Bose–Hubbard model on the two-leg ladder at filling 2/3

Each site of the infinite two-leg ladder holds any number of bosons, n = b†b. A site has 2 leg bonds and 1 rung bond.
H = −Σ_leg K_ij − Σ_rung K_ij + Σ u_i, with K_ij = b_i†b_j + h.c. and u = 3n(n − 1).
Bound e, the lowest energy per site at mean density ⟨n⟩ = 2/3.

Bounds and percentage ranges are rounded outwards (lower ends down, upper ends up). Gaps and other percentages come from the printed numbers.

Anderson's bound writes H as a sum of overlapping cluster Hamiltonians h, each at least its lowest level. A chemical potential handles the density: replacing u by v = u + 0.7n shifts e by 7/15. Each h conserves N = Σ n, so small N can be diagonalized (levels at or near the minimum are rounded down, to certified floors). For the tail of large N, h is bounded by a sum of one-site floors, since ±K_ij ≤ n_i + n_j.
A leg bond has h = −K₁₂ + (1/3)(v₁ + v₂). On |1, 1⟩, |2, 0⟩ (symmetrized) it is [7/15, −2; −2, 37/15]. For N = 0…2 the lowest levels are 0, −0.767, −0.7695. For whole n the floor is n² − (53/30)n ≥ n − 53/30 on each end, so h ≥ N − 53/15, which is at least −0.5334 from N = 3 on.
A rung bond has the same h as a leg bond.
So e ≥ −7/15 − 0.7695 + 1/2 × (−0.7695) ≥ −1.621.

For the star of bonds around a site, let h be 0.56u + 0.4n at the centre, plus the mean of 0.29u + 0.39n − K over its 2 leg neighbours, plus 0.15u + 0.19n − 0.5K for its rung neighbour. For N = 0…6 the lowest levels are 0, −0.576, −0.7967, −0.797, −0.559, −0.018, 0.784. For whole n the floor is 1.68n² − 2.78n ≥ 0.6n − 1.7 on the centre, 0.435n² − 0.74n ≥ 0.6n − 0.94 on each of 2 tips and 0.45n² − 0.76n ≥ 0.6n − 0.92 on one tip, so h ≥ 0.6N − 4.5, which is at least −0.3 from N = 7 on. The stars add up to H with u replaced by u + 0.98n, so e ≥ −49/75 − 0.797 ≥ −1.451.

Trial states bound e from above. The best Gutzwiller product of one-site states that was found has probabilities P(0), P(1), … ≈ 0.404, 0.527, 0.067, 0.002, <0.001, … with |⟨b⟩| = 0.75. From its unrounded amplitudes, on-site energy 0.4388 and hopping −1.6767 give e ≤ −1.237. Products of clusters of 2 sites, holding all the rung bonds, give −1.258. Matrix-product states of bond dimension 2, 4, 8 and 12 give −1.308, −1.332, −1.337 and −1.338.

In the table, a cluster's bonds first have equal weights within a class, each with its share of its ends. Then each u, n and bond gets its own weight. The chemical potential is optimized for every entry. Sectors up to the listed N are certified one by one, on symmetric states, which hold the lowest level by Perron–Frobenius. A double star is a bond and every bond that touches it. 'With all neighbours' adds every adjacent site, and all bonds among them. A ball of radius 2 has the sites within two steps of one, and their bonds. Gaps from the reweighted bounds to −1.338 are relative to T = 1.71, the size of the hopping energy in the matrix-product state.
clusters | sites | N ≤ | states in the largest sector | e ≥ (equal) | e ≥ (reweighted) | gap | seconds
bonds | 2, 2 | 24 | 13 | −1.619 | −1.619 | 16% | 0.2
stars | 4 | 7 | 70 | −1.453 | −1.451 | 6.6% | 0.2
4-rings | 4 | 7 | 30 | −1.469 | −1.469 | 7.7% | 0.05
double stars | 6, 6 | 11 | 2184 | −1.427 | −1.411 | 4.3% | 2
two 4-rings on one bond | 6 | 9 | 518 | −1.420 | −1.410 | 4.2% | 0.3
bonds with all neighbours | 6, 6 | 9 | 1001 | −1.421 | −1.409 | 4.2% | 0.8
balls of radius 2 | 8 | 14 | 58410 | −1.385 | −1.376 | 2.2% | 19
4-rings with all neighbours | 8 | 14 | 29160 | −1.385 | −1.374 | 2.1% | 5

Once averaged over the lattice's symmetries, a state has the same ⟨n⟩, ⟨u⟩ and ⟨K⟩ throughout each class, and reweighting exploits that. The optimum of the equally weighted 4-rings with all neighbours has these uncertified averages:
part | averages | its best share of the class's u or K
α: 4 sites of degree 3 | ⟨n⟩ = 0.66, ⟨u⟩ = 0.358 | 0.82
β: 4 sites of degree 2 | ⟨n⟩ = 0.67, ⟨u⟩ = 0.342 | 0.18
2 leg bonds α–α | ⟨K⟩ = 1.13 | 0.48
2 rung bonds α–α | ⟨K⟩ = 1.13 | 0.91
4 leg bonds α–β | ⟨K⟩ = 1.17 | 0.52
2 rung bonds β–β | ⟨K⟩ = 1.18 | 0.09
After reweighting, ⟨u⟩ = 0.358 on sites, ⟨K⟩ = 1.16 on leg bonds and ⟨K⟩ = 1.15 on rung bonds. Leaving the weights of n, of u or of the bonds unoptimized gives −1.376, −1.383 or −1.384. With all weights free, also making equivalent sites agree on every P(n) up to n = 4 adds nothing visible. At the reweighted optimum (−1.374) the 8-site cluster has N = 5 and 6 with weights 0.67 and 0.33, and P(n) ≈ 0.392, 0.550, 0.057, 0.001, <0.001, … on a site of degree 3, against 0.394, 0.547, 0.058, 0.001, <0.001, … in the matrix-product state. Thus −1.374 ≤ e ≤ −1.338, and the Gutzwiller bound is too high by 5.9% to 8.1% of T.

With the hopping scaled by s, using reweighted bonds with all neighbours:
s | e ≥ | Gutzwiller e ≤ | its largest |⟨b⟩|
1/4 | −0.256 | −0.199 | 0.56
1/2 | −0.592 | −0.479 | 0.66
3/4 | −0.984 | −0.834 | 0.72
5/4 | −1.856 | −1.668 | 0.77
3/2 | −2.315 | −2.115 | 0.78
2 | −3.258 | −3.040 | 0.79
As e is concave in s, the true hopping energy at s = 1 is at least (−3.258 + 1.338)/1 = −1.92 and at most (−1.338 + 0.592)/0.5 = −1.492.